Delsarte–Yudin and Cohn–Woo three-point bounds for 38 particles on the sphere S⁷ with the logarithmic repulsion −ln r

N = 38 classical particles lie on the unit sphere in ℝ⁸, and r is the chord between two. The energy E sums −ln r over all 703 pairs, and E₀ is its minimum.

Bounds are rounded outwards (lower ones down, upper ones up). The percentages that pairs and triples leave or close come from the printed bounds.

With t = x·y = 1 − r²/2, a pair has f(t) = −½ ln(2 − 2t). The zonal polynomials of S⁷ are P₁ = t, P₂ = (8t² − 1)/7, P₃ = (10t³ − 3t)/7, P₄ = (40t⁴ − 20t² + 1)/21, … By the addition theorem, each structure factor S_k = 1 + (1/19) Σ_pairs P_k(t) is a sum of squares. For h = Σ c_k P_k,
E = 722 c₀ − 19 h(1) + Σ_pairs (f − h) + 19 Σ_(k≥1) c_k S_k,
so E₀ ≥ 722 c₀ − 19 h(1) if h ≤ f and c₁, c₂, … ≥ 0.

Where should h touch f? The uniform moments are ⟨t^j⟩ = 0, 1/8, 0, 3/80, … If S₁ to S_m vanished, a particle's 37 partners would have Σ t^j = 38⟨t^j⟩ − 1 = −1, 15/4, −1, 17/40, … up to j = m. Rule m, the Gauss or Radau quadrature for these sums, puts w partners at each root t of a polynomial. As f's derivatives are nonnegative, its Hermite interpolant there is an h ≤ f. Each has c_k ≥ 0, and proves E₀ ≥ 19 Σ w f. The last column is the rule's own 1 + Σ w P_(m+1)(t), which no real configuration can make negative. All entries are calculated from the unrounded t and w.
m | polynomial | t (w) | f(t) | lower bound | S_(m+1)
1 | 37t + 1 | −1/37 (37) | −0.3599 | −253.1 | −4.3
2 | (t + 1)(144t − 11) | −1 (3.55), 0.076 (33.45) | −0.6931, −0.3068 | −241.81 | −3.6
3 | 116t² + 28t − 11 | −0.451 (13.26), 0.210 (23.74) | −0.5329, −0.2287 | −237.400 | 0.33
At m = 4 the rule needs w = −0.44 at t = −1. Rule 3 has S₅ = 2.0, S₆ = 1.4, S₇ = 0.36, S₈ = 0.87, S₉ = 1.3, and nothing negative up to k = 16, so by duality those degrees add nothing.

For an explicit h of degree 3, round the nodes to −0.5, −0.5, 0.2, 0.2 (doubled where h is tangent). Calculated unrounded and shown to 6 decimals, f's divided differences are
order 0: −0.549306, −0.549306, −0.235002, −0.235002
order 1: 0.333333, 0.449006, 0.625
order 2: 0.165247, 0.25142
order 3: 0.123104
h = −0.549306 + 0.333333(t + 0.5) + 0.165247(t + 0.5)² + 0.123104(t + 0.5)²(t − 0.2)
= −0.347483 + 0.504735t + 0.26373t² + 0.123104t³
= −0.314517 + 0.541667 P₁ + 0.230764 P₂ + 0.086173 P₃.
Here f − h = (t + 0.5)²(t − 0.2)² f⁽⁴⁾(ξ)/24 ≥ 0, h(1) = 0.544087 and E₀ ≥ −237.42.

Could real particles follow rule 3? Call its shells A, B. The polynomials ℓ_a = Σ ℓ_ak P_k that are 1 on shell a and 0 on the others are 0.3175 − 1.5117 P₁, 0.6825 + 1.5117 P₁. Sums of their products would be uniform averages, so a pair in shell c, at t, would carry 38 Σ ℓ_ak ℓ_bk P_k(t)/n_k − ℓ_a(1)δ_bc − ℓ_b(1)δ_ac triangles with the other sides a and b, where n_k = 1, 8 counts harmonics. The table uses the unrounded t and ℓ.
ab on c | Gram determinant | count
AA on A | 0.205 | 1.32
AB on A | 0.634 | 10.941
BB on A | 0.668 | 12.798
AA on B | 0.634 | 6.112
AB on B | 0.668 | 7.149
BB on B | 0.886 | 15.59
The counts aren't all integers. About one particle, each of its B partners would see others at azimuthal cosines −0.518 (×7.149), 0.174 (×15.59), so (from the unrounded values) their structure factors on S⁶ would start 0, 0, 0.13, 0.83, 1.99, 1.01.

For three distinct particles x, y, z let u = x·y, v = x·z, p = y·z − uv and q = (1 − u²)(1 − v²). The zonal polynomials of the azimuths about x become Q₀ = 1, Q₁ = p, Q₂ = (7p² − q)/6, Q₃ = (3p³ − pq)/2, Q₄ = (33p⁴ − 18p²q + q²)/16, Q₅ = (143p⁵ − 110p³q + 15pq²)/48, … Averaged over triples, M_k[i, j] = 36⟨u^i v^j Q_k⟩ + ⟨u^(i+j) (1 − u²)^k⟩ is positive semidefinite, by the same addition theorem, and the Gram determinant requires q ≥ p². A semidefinite program adds this up to total degree D, and interval arithmetic verifies its bound.
D | moments | nearest shells t (w) with w > 0.06, uncertified | lower bound | seconds
6 | 22 | −0.45 (13.3), 0.21 (23.7) | no gain | 0.1
8 | 40 | −0.45 (13.3), 0.21 (23.7) | no gain | 0.3
10 | 66 | −0.45 (13.3), 0.21 (23.7) | no gain | 0.5
12 | 101 | −0.45 (13.3), 0.21 (23.7) | no gain | 1.1

The best of 1000 numerical descents has, numerically, 6 kinds of site (16 + 8 + 4 + 4 + 4 + 2), with t from −0.661 to 0.343. Its verified energy gives −237.400 ≤ E₀ ≤ −237.208. Random positions average −216.76, so the correlation energy (the amount that the upper bound saves) is 20.45. Pairs alone leave 0.94% of the correlation energy. Triples close 0% of that at D = 6, 0% at D = 8, 0% at D = 10 and 0% at D = 12, leaving 0.94%.